Ising model on the fcc lattice, with J₁, J₂, J₃, W and h

The infinite fcc lattice consists of the integer points (x, y, z) with x + y + z even, with metric R² = x² + y² + z². Each site has a spin σ = ±1, and H = Σ J σᵢσⱼ + Σ W σᵢσⱼσₖ − Σ h σᵢ, counting each pair once, with couplings labelled by symmetry class. W acts on every image of the equilateral triangle (0,0,0), (1,1,0), (1,0,1) (8 per site).

class | R² | example | pairs per site
1 | 2 | (0,0,0) to (1,1,0) | 6
2 | 4 | (0,0,0) to (2,0,0) | 3
3 | 6 | (0,0,0) to (2,1,1) | 12

Bound the ground-state energy per site, E₀, for (J₁, J₂, J₃, W, h) = (−10, −8, 8, 1, 6), (4, −2, 3, −2, 58), (3, 3, −3, 1, 27), (8, 1, −3, 3, 5) and (5, 3, 1, 1, 98).

With spatial averages M = ⟨σ⟩, C = ⟨σᵢσⱼ⟩ and T = ⟨σᵢσⱼσₖ⟩, the energy per site is E = 6J₁C₁ + 3J₂C₂ + 12J₃C₃ + 8WT − hM. An inequality that holds in every state of a small cluster can be averaged over all the cluster's symmetry images. That makes it a linear constraint on these moments in any configuration, periodic or not. Below, a, b, c, … are the values on a cluster's sites, in order, and brackets give the classes of their pairs. Each step adds a constraint that the last optimum violates, and minimizes E again. The steps were picked from a wider search, with the final certificate known.

For (−10, −8, 8, 1, 6), E = −6M − 60C₁ − 24C₂ + 96C₃ + 8T. Term by term, E ≥ −194 at the moments (M, C₁, C₂, C₃, T) = (1, 1, 1, −1, −1).
On the pair a (0,0,0), b (2,1,1) [in class 3], L₁ = ⟨(1−a)(1−b)⟩ = 1 − 2M + C₃ ≥ 0. It was −2 at the last optimum; now linear programming gives E ≥ −188 at (0, 1, 1, −1, −1).
On the equilateral triangle a (1,2,−1), b (0,0,0), c (2,1,1) [all pairs in class 3], ⟨(a+b+c)²⟩ = 3 + 6C₃ ≥ 1, as the sum is odd, so L₂ = 1 + 3C₃ ≥ 0. It was −2; now E ≥ −126 at (1/3, 1, 1, −1/3, −1).
On (0,0,0), (1,1,0), (−1,0,1) [ab, ac in class 1; bc in 3], (b+c−a)² ≥ 1 gives L₃ = 1 − 2C₁ + C₃ ≥ 0. It was −4/3; now E ≥ −86 at (1/3, 1/3, 1, −1/3, −1).
On (0,0,0), (2,0,0), (0,1,1) [ac in 1; ab in 2; bc in 3], (b+c−a)² ≥ 1 gives L₄ = 1 − C₁ − C₂ + C₃ ≥ 0. It was −2/3; now E ≥ −70 at (1/3, 1/3, 1/3, −1/3, −1).
On (0,0,0), (1,1,0), (1,0,1), add these lines, whose means follow the arrows:
  −(a + b + c) → −3M
  −(ab + ac + bc) → −3C₁
  3abc → 3T
Over 2³ states the least sum is −3, so L₅ = 1 − M − C₁ + T ≥ 0. It was −2/3; now E ≥ −66 at (−1/3, 1/3, 1/3, −1/3, −1).
On the centred triangle a (0,1,−1), b (−1,−1,0), c (0,0,0), d (1,0,1) [ac, bc, cd in 1; ab, ad, bd in 3], ⟨(a+b−c+d+1)²⟩ = 5 + 4M − 6C₁ + 6C₃ ≥ 1, so L₆ = 2 + 2M − 3C₁ + 3C₃ ≥ 0. It was −2/3; now E ≥ −196/3 at (0, 1/3, 1/3, −1/3, −2/3).
On the rhombus a (0,0,0), b (1,1,0), c (−1,0,1), d (0,1,1), add:
  −(b + c) → −2M
  −(ab + ac + bd + cd) → −4C₁
  2bc → 2C₃
  abd + acd → 2T
Over 2⁴ states the least sum is −2, so L₇ = 1 − M − 2C₁ + C₃ + T ≥ 0. It was −2/3; now E ≥ −60 at (0, 1/3, 1/3, −1/3, 0).
The certificate is E + 60 = (35/2)L₂ + (17/2)L₃ + 24L₄ + L₆ + 8L₇, in which no term is negative. From above, a search of periodic cells suggests σ = −1 only where z ≡ 0, 1 mod 4 (4-site cell). Per cell 8 of 24, 4 of 12 and 32 of 48 pairs are antiparallel, which matches the optimum, so E₀ = −60.
Relative to the ordering energy (a uniformly random configuration’s energy minus this one’s), 60, the gap went 223%, 213%, 110%, 43%, 17%, 10%, 8.9%, 0, and dropping one constraint reopens it to 49% (L₂), 6.3% (L₃), 27% (L₄), 3.3% (L₆) or 8.9% (L₇). As C₁ = 1/3 + (1/6)L₂ − (1/2)L₃, any configuration within ε of E₀ has 1/3 − (1/17)ε ≤ C₁ ≤ 1/3 + (1/105)ε.

For (4, −2, 3, −2, 58), E = −58M + 24C₁ − 6C₂ + 36C₃ − 16T. With L₁ to L₇, E ≥ −232/3 at (1/3, −1, 1, −1/3, 1).
On (0,0,0), (1,1,0), (1,0,1) [all pairs in class 1], (a+b+c)² ≥ 1 gives L₈ = 1 + 3C₁ ≥ 0. It was −2; now E ≥ −184/3 at (1/3, −1/3, 1, −1/3, 1).
On (0,0,0), (1,1,0), (1,0,1) [all pairs in class 1; abc in T], L₉ = ⟨(1−a)(1−b)(1−c)⟩ = 1 − 3M + 3C₁ − T ≥ 0. It was −2; now E ≥ −124/3 at (1/3, 1/3, 1/3, −1/3, 1).
On the sites of L₆, ⟨(a+b−c+d−1)²⟩ = 5 − 4M − 6C₁ + 6C₃ ≥ 1, so L₁₀ = 2 − 2M − 3C₁ + 3C₃ ≥ 0. It was −2/3; now E ≥ −188/5 at (1/5, 1/5, 7/15, −1/3, 1).
On the sites of L₇, add:
  bc → C₃
  −(abd + acd) → −2T
Over 2⁴ states the least sum is −1, so L₁₁ = 1 + C₃ − 2T ≥ 0. It was −4/3; now E ≥ −112/3 at (1/3, 1/9, 5/9, −1/3, 1/3).
The certificate is E + 112/3 = (13/3)L₂ + 6L₄ + (78/5)L₉ + (28/5)L₁₀ + (1/5)L₁₁. Take σ = −1 only where z ≡ 0 mod 3 (3-site cell). Per cell 8 of 18, 2 of 9 and 24 of 36 pairs are antiparallel, which matches the optimum, so E₀ = −112/3.
Relative to the ordering energy, 112/3, the gap went 107%, 64%, 11%, 0.71%, 0, and dropping one constraint reopens it to 23% (L₂), 7.1% (L₄), 39% (L₉) or 0.71% (L₁₁). Dropping just L₁₀ costs nothing. For general couplings the multipliers are (8J₁ + 2J₂ + 24J₃ + 8W − h)/6 on L₂, −3J₂ on L₄, (4J₁ − 2J₂ + h)/5 on L₉, (3J₂ + h − 6J₁)/5 on L₁₀ and (2J₂ − 4J₁ − 40W − h)/10 on L₁₁. Varying h alone, the proof holds for 30 ≤ h ≤ 60.

For (3, 3, −3, 1, 27), E = −27M + 18C₁ + 9C₂ − 36C₃ + 8T. With L₁ to L₁₁, E ≥ −68 at (1/3, −1/3, −1, 1, −1).
On (0,0,0), (2,0,0), (1,2,1) [ab in 2; ac, bc in 3], (a+b−c)² ≥ 1 gives L₁₂ = 1 + C₂ − 2C₃ ≥ 0. It was −2; now E ≥ −50 at (1/3, −1/3, 1, 1, −1).
On the sites of L₄, (a−b+c)² ≥ 1 gives L₁₃ = 1 + C₁ − C₂ − C₃ ≥ 0. It was −4/3; now E ≥ −42 at (1/3, −1/3, 1/9, 5/9, −1).
On the tetrahedron a (0,−1,−1), b (2,0,0), c (1,1,0), d (1,0,1), add:
  2a − (b + c + d) → −M
  bc + bd + cd → 3C₁
  −2(ab + ac + ad) → −6C₃
  bcd → T
Over 2⁴ states the least sum is −3, so L₁₄ = 3 − M + 3C₁ − 6C₃ + T ≥ 0. It was −8/3; now E ≥ −34 at (1/3, −1/3, −7/9, 1/9, −1).
On (0,0,0), (2,0,0) [in class 2], L₁₅ = ⟨(1−a)(1−b)⟩ = 1 − 2M + C₂ ≥ 0. It was −4/9; now E ≥ −30 at (1/3, −1/3, −1/3, 1/9, −1).
On the regular octahedron a (1,0,−1), b (1,−1,0), c (0,0,0), d (2,0,0), e (1,1,0), f (1,0,1) [ab, ac, ad, ae, bc, bd, bf, ce, cf, de, df, ef in 1; af, be, cd in 2], ⟨(a+b+c+d+e+f−3)²⟩ = 15 − 36M + 24C₁ + 6C₂ ≥ 1, so L₁₆ = 7 − 18M + 12C₁ + 3C₂ ≥ 0. It was −4; now E ≥ −88/3 at (1/3, 0, −1/3, 1/3, −2/3).
On the tetrahedron a (0,0,0), b (2,0,0), c (1,1,0), d (1,0,1), add:
  −(a + b) → −2M
  −(ac + ad + bc + bd) → −4C₁
  2ab → 2C₂
  acd + bcd → 2T
Over 2⁴ states the least sum is −2, so L₁₇ = 1 − M − 2C₁ + C₂ + T ≥ 0. It was −1/3; now E ≥ −29 at (2/3, 1/3, 1/3, 5/9, 0).
The certificate is E + 29 = L₅ + 6L₁₄ + (29/4)L₁₅ + (1/4)L₁₆ + L₁₇. Take σ = −1 only where 3x + 5y − z ≡ 0 mod 12 (6-site cell). Per cell 12 of 36, 6 of 18 and 16 of 72 pairs are antiparallel, which matches the optimum, so E₀ = −29.
Relative to the ordering energy, 29, the gap went 134%, 72%, 45%, 17%, 3.4%, 1.1%, 0, and dropping one constraint reopens it to 34% (L₁₄), 1.6% (L₁₅), 3.4% (L₁₆) or 1.1% (L₁₇). Dropping just L₅ costs nothing. The simpler choice of σ = +1 everywhere has moments (1, 1, 1, 1, 1), so the certificate's nonzero term is L₁₆ = 4, and it lies (1/4)·4 = 1 above the lower bound.

For (8, 1, −3, 3, 5), E = −5M + 48C₁ + 3C₂ − 36C₃ + 24T. With L₁ to L₁₇, E ≥ −48 at (0, −1/3, −2/3, 1/6, −1).
On the regular tetrahedron a (0,0,0), b (1,1,0), c (1,0,1), d (0,1,1), add:
  a + b + c + d → 4M
  2(ab + ac + ad + bc + bd + cd) → 12C₁
  3(abc + abd + acd + bcd) → 12T
Over 2⁴ states the least sum is −4, so L₁₈ = 1 + M + 3C₁ + 3T ≥ 0. It was −3; now E ≥ −29 at (0, −1/3, −1/3, 1/3, 0).
On a (1,−1,0), b (0,0,0), c (2,0,0), d (1,1,0), e (1,0,1) [ab, ac, ae, bd, be, cd, ce, de in 1; ad, bc in 2], ⟨(a+b+c+d+e)²⟩ = 5 + 16C₁ + 4C₂ ≥ 1, so L₁₉ = 1 + 4C₁ + C₂ ≥ 0. It was −2/3; now E ≥ −253/9 at (2/9, −5/27, −7/27, 1/3, −2/9).
On the sites of L₁₆, ⟨(a+b+c+d+e+f−1)²⟩ = 7 − 12M + 24C₁ + 6C₂ ≥ 1, so L₂₀ = 1 − 2M + 4C₁ + C₂ ≥ 0. It was −4/9; now E ≥ −27 at (0, −1/3, 1/3, 1/3, 0).
The certificate is E + 27 = 6L₁₄ + 6L₁₈ + (1/2)L₁₉ + (5/2)L₂₀. Take σ = −1 only where 2x + z ≡ 0, 1 mod 4 (4-site cell, chalcopyrite-like order). Per cell 16 of 24, 4 of 12 and 16 of 48 pairs are antiparallel, which matches the optimum, so E₀ = −27.
Relative to the ordering energy, 27, the gap went 78%, 7.4%, 4.1%, 0, and dropping one constraint reopens it to 37% (L₁₄), 70% (L₁₈), 1.0% (L₁₉) or 4.1% (L₂₀). For general couplings the multipliers are (6J₁ − 12J₂ + 4J₃ − 8W)/3 on L₈, −2J₃ on L₁₄, (2J₃ + 8W)/3 on L₁₈, (18J₂ − 8J₃ − 8W − 3h)/6 on L₁₉ and (8J₃ + 8W + 3h)/6 on L₂₀. Varying h alone, the proof holds for 0 ≤ h ≤ 6. Above 6 the structure is beaten by σ = −1 only where x − z ≡ 0 mod 3 (3-site cell), with moments (1/3, −1/9, 1/9, 1/3, −1/3).

For (5, 3, 1, 1, 98), E = −98M + 30C₁ + 9C₂ + 12C₃ + 8T. With L₁ to L₂₀, E ≥ −145/3 at (2/3, 1/3, 1/3, 1/3, 0).
On a (1,0,−1), b (1,−1,0), c (0,0,0), d (2,0,0), e (1,1,0), f (0,−1,1), g (1,0,1), k (0,1,1) [ab, ac, ad, ae, bc, bd, bf, bg, ce, cf, cg, ck, de, dg, eg, ek, fg, gk in 1; ag, be, cd, fk in 2; af, ak, bk, df, dk, ef in 3], ⟨(a+b+c+d+e+f+g+k−5)²⟩ = 33 − 80M + 36C₁ + 8C₂ + 12C₃ ≥ 1, so L₂₁ = 8 − 20M + 9C₁ + 2C₂ + 3C₃ ≥ 0. It was −2/3; now E ≥ −46 at (3/4, 1/2, 1/2, 1/2, 1/4).
The certificate is E + 46 = (3/2)L₁ + (45/4)L₅ + (13/4)L₉ + 2L₁₅ + (7/2)L₂₁. Take σ = −1 only at (0,0,0), with periods (2,2,0), (2,0,2), (0,2,2) (8-site cell). Per cell 12 of 48, 6 of 24 and 24 of 96 pairs are antiparallel, which matches the optimum, so E₀ = −46.
Relative to the ordering energy, 46, the gap went 5.1%, 0, and dropping one constraint reopens it to 3.0% (L₅), 1.7% (L₉) or 5.1% (L₂₁). Dropping just L₁ or L₁₅ costs nothing. The simpler choice of σ = −1 only where 3x + 5y − z ≡ 0 mod 12 (6-site cell) has moments (2/3, 1/3, 1/3, 5/9, 0), so the certificate's nonzero term is L₁ = 2/9, and it lies (3/2)·(2/9) = 1/3 above the lower bound.

The searches whose results were kept took 2 s.